Which of these steps are valid? Checking proposed lower bounds for the ⁴P energy of Rb³⁰⁺

In Rb³⁰⁺, N = 7 electrons move around a fixed nucleus of charge Z = 37. In atomic units their nonrelativistic Hamiltonian is H = Σ h_i + Σ 1/r_ij, with h = −½∇² − Z/r and the second sum over the 21 pairs. We bound E, the lowest energy with total spin S = 3/2, orbital angular momentum L = 1 and even parity, in the continuum and not just in a basis set. H conserves those and the z components of S and L, so we fix them all. States and levels of H always mean those of this sector. Working is shown rounded, but the final bounds have been verified in interval arithmetic from the exact integrals. Bounds on E are rounded outwards, and other bounds may be too. Some working uses unrounded values, so its last digits may not match, and a number printed as zero may only be small.

Shells and pairs
The levels of h are −Z²/2n², which is −684.5 for the K shell (1s) and −171.125 for the L shell (2s and 2p). Call everything orthogonal to them external, or X. There h ≥ −Z²/18 = −76.1. The lowest occupation of the shells is K²L⁵, with a one-electron energy of −(13/8)Z² = −2224.625. Its only ⁴P term comes from the configuration 1s² 2s 2p⁴. Call it Φ. Here are the hydrogenic pair states, with the mean number of pairs that Φ has in each.
pair | number | ⟨r₁₂⟩ | ⟨1/r₁₂⟩
1s² ¹S | 1 | 0.05912 | 23.12
1s2s ¹S | 1/2 | 0.1668 | 8.578
1s2s ³S | 3/2 | 0.1692 | 6.953
1s2p ¹P° | 2 | 0.1381 | 9.615
1s2p ³P° | 6 | 0.1454 | 8.352
2s² ¹S | 0 | 0.2288 | 5.564
2s2p ¹P° | 1/2 | 0.1818 | 7.082
2s2p ³P° | 7/2 | 0.2407 | 4.914
2p² ¹S | 1/3 | 0.1846 | 8.021
2p² ³P | 4 | 0.1951 | 6.070
2p² ¹D | 5/3 | 0.1909 | 6.851
The pairs 2s² ¹S and 2p² ¹S have the same symmetry. The element between them is 0.05102 for r₁₂.

The upper bound
Summed over the pairs, the repulsion is 23.12 + (1/2)·8.578 + (3/2)·6.953 + 2·9.615 + 6·8.352 + (1/2)·7.082 + (7/2)·4.914 + (1/3)·8.021 + 4·6.070 + (5/3)·6.851 = 166.3, so the hydrogenic state has the energy −2058.3. With Z − q in place of Z in its orbitals, it has −(13/8)(Z² − q²) + 4.495(Z − q). That is least at q = 1.38, and gives E ≤ −2061.4. Hydrogenic orbitals with the separate charges 36.6 for 1s, 35.3 for 2s and 34 for 2p, made orthogonal in order of n, give E ≤ −2063.5.

A valid lower bound to start from
Bazley's inequality says that 1/r₁₂ ≥ Π(Π r₁₂ Π)⁻¹Π for any projector Π on pair states. For each pair we may choose Π according to where the other electrons are, since that commutes with everything that acts on the pair. Take Π to project on the KK, KL or LL pair states, whichever makes the number of K electrons 2. The resulting Hamiltonian conserves the occupation of the shells. With two K electrons, each pair within the K and L shells keeps a repulsion of 1/⟨r₁₂⟩. The exception is 2s² ¹S with 2p² ¹S, whose 2 × 2 matrix has to be inverted. That gives them 4.658 and 5.771, with −1.287 between them. All other pairs keep nothing.

Φ keeps a repulsion of 16.91 + (1/2)·5.996 + (3/2)·5.909 + 2·7.243 + 6·6.876 + (1/2)·5.501 + (7/2)·4.154 + (1/3)·5.771 + 4·5.126 + (5/3)·5.238 = 133.0, which gives an energy of −2091.7. Each other occupation that occurs in the sector has a floor under its energy.
occupation | one-electron energy ≥ | lowest term | repulsion kept | floor
K²L⁴X | −2129.6 | 1s² 2s² 2p² with 1s² 2p⁴ ³P | 96.2 | −2033.4
K²L³X² | −2034.5 | 1s² 2s² 2p with 1s² 2p³ ²P° | 68.0 | −1966.4
Of the remaining occupations that symmetry doesn't rule out, K²L²X³ has the lowest floor, −1894.4.
So −2091.7 ≤ E ≤ −2063.5. Here, as exercises, are some proposals for other steps that a proof might take. We set them knowing the answers, and any of them may be wrong on purpose. An operator inequality has to hold in every state, so one test function can refute it, but only an argument can confirm it.

Proposal 1
Use the screened 2p orbitals of charge 34, with projector p, in place of the hydrogenic ones. For l = 1, bound the one-electron operator by h ≥ −175.87p − 95(1 − p).
Check: In the screened orbital itself ⟨h⟩ = −170.00, so no harm shows there. But h couples it to other orbitals. Its squared overlap with the true 2p is [4·34·37/71²]⁵ = 0.99111. In the true orbital the left side is −171.12, and the right side is −175.87·0.99111 − 95·0.00889 = −175.15. To find a valid coefficient, note that h + 95 has one negative level with l = 1, and that the next level of h is −76.06. So the mean of its inverse in the screened orbital is at most G = −0.99111/76.12 + 0.00889/18.94 = −0.01255. Since that is negative, h + 95 ≥ p/G. Any coefficient of p up to −95 + 1/G = −174.69 is therefore valid, and so is the step.

Proposal 2
Carry our bound over to the same term of Br²⁸⁺ by scaling, which gives −2091.7·(35/37)² = −1871.7.
Check: With lengths in units of 1/Z, H/Z² is a fixed one-electron operator plus 1/Z times the repulsion. So E/Z² can only fall as Z rises, and a lower bound on it carries over to smaller charges only. A trial state for Br²⁸⁺, with the charges 34.6 for 1s, 33.3 for 2s and 32 for 2p, made orthogonal in order of n, has the energy −1838.6. So the step is valid, and leaves a window of 33.1.

Proposal 3
Keep part of the repulsion in all the other pair states too. With ψ = 2p² ³P, V = 1/r₁₂ and Q = 1 − |ψ⟩⟨ψ|, use V ≥ 3.35|ψ⟩⟨ψ| + 0.6QVQ.
Check: Bazley's loss Δ = 6.070 − 1/0.1951 = 0.945 is a Schur complement: it is what the coupling QVψ costs when all of QVQ is there to resist it. With only 0.4 of QVQ left, the cost is Δ/0.4 = 2.36, and it is reached by f = [1 + c(r₁₂ − ⟨r₁₂⟩)]ψ with c = 1/(0.4⟨r₁₂⟩) = 12.8. So ψ can keep up to 3.708, and the step is valid.

Proposal 4
Raise the floor under external p electrons. Count the p orbitals χ with radial part r² exp(−17r) along with the K and L shells. Then every p orbital orthogonal to all of these has ⟨h⟩ ≥ −44.6.
Check: Made orthogonal to 2p, χ has the weight 0.740 in 3p, at −76.1, and 0.093 in 4p, at −42.8. The combination of those two that is orthogonal to χ has ⟨h⟩ = −(0.093·76.1 + 0.740·42.8)/0.833 = −46.5. So the step is false. In the other direction, an orbital orthogonal to χ has a weight of at most 1 − 0.740 in 3p, and the rest is at −42.8 or above. So ⟨h⟩ ≥ −51.5 is valid.

Proposal 5
Let the pair state ψ = 1s2s ³S keep more, at the price of an attraction in every other pair state: 1/r₁₂ ≥ 6.64|ψ⟩⟨ψ| − κ(1 − |ψ⟩⟨ψ|), with κ = 30.
Check: This gives up 6.953 − 6.64 = 0.313 in ψ. Test it on f = [1 + c(r₁₂ − ⟨r₁₂⟩)]ψ, which keeps the electrons further apart and has ⟨ψ|f⟩ = 1. With u = ⟨r₁₂⟩⟨1/r₁₂⟩ − 1 = 0.177, its repulsion is ⟨1/r₁₂⟩ − 2cu + c²u⟨r₁₂⟩, and its weight outside ψ is c² times the variance of r₁₂, which is 0.00423. At the worst c, 1.13, we find that ψ must give up at least 0.177²/(0.177·0.169 + 30·0.00423) = 0.199. The step passes that test, but a test is no proof. For a sufficient condition, the Schur complement shows that it is enough to give up 1/(1/Δ + κ/σ²), where Δ = ⟨1/r₁₂⟩ − 1/⟨r₁₂⟩ = 1.04 and σ² = 10.9 is the variance of 1/r₁₂. That comes to 0.269, so the step is valid.

Proposal 6
Replace the repulsion by a simpler function, with 1/r₁₂ ≥ 21 exp(−6.9r₁₂).
Check: The function exp(6.9r)/r is least at r = 1/6.9, where it is 6.9e = 18.8. That has to be at least 21, so the step is false. Summed over the pairs of Φ, the right side has the mean 21·7.36 = 154, against the 133 that Bazley's inequality keeps.

Proposal 7
Suppose that an outer electron feels the screening potential 6/(r + 0.02). Make its levels exactly solvable, with 6/(r + 0.02) ≥ 2.4/r − 0.0096/r².
Check: Multiplied by r²(r + 0.02), this says that 3.60r² − 0.0384r + 0.000192 ≥ 0. That needs 0.0384 to be at most 2√(3.60·0.000192) = 0.0526. So the step is valid. The last term lowers (l + ½)² by 0.0192, to 2.23 for l = 1. So the 2p level is at least −(37 − 2.4)²/2(0.5 + √2.23)², or −151.

Proposal 8
Bound the repulsion from above by the kinetic energy, so as to control a term of the wrong sign. For singlet pairs such as 2p² ¹D, use 1/r₁₂ ≤ 0.027(−½∇₁² − ½∇₂²) + 10.
Check: In that state the two sides are 6.85 and 19.2. The pair's kinetic energy is that of its centre of mass, which can be as small as we like, plus −∇² in the relative position. A singlet's relative motion has even angular momentum, at least l = 0. So we need the lowest such level of the hydrogenic operator −0.027∇² − 1/r, which is −1/(4·0.027) = −9.26, to be at least −10. The step is valid.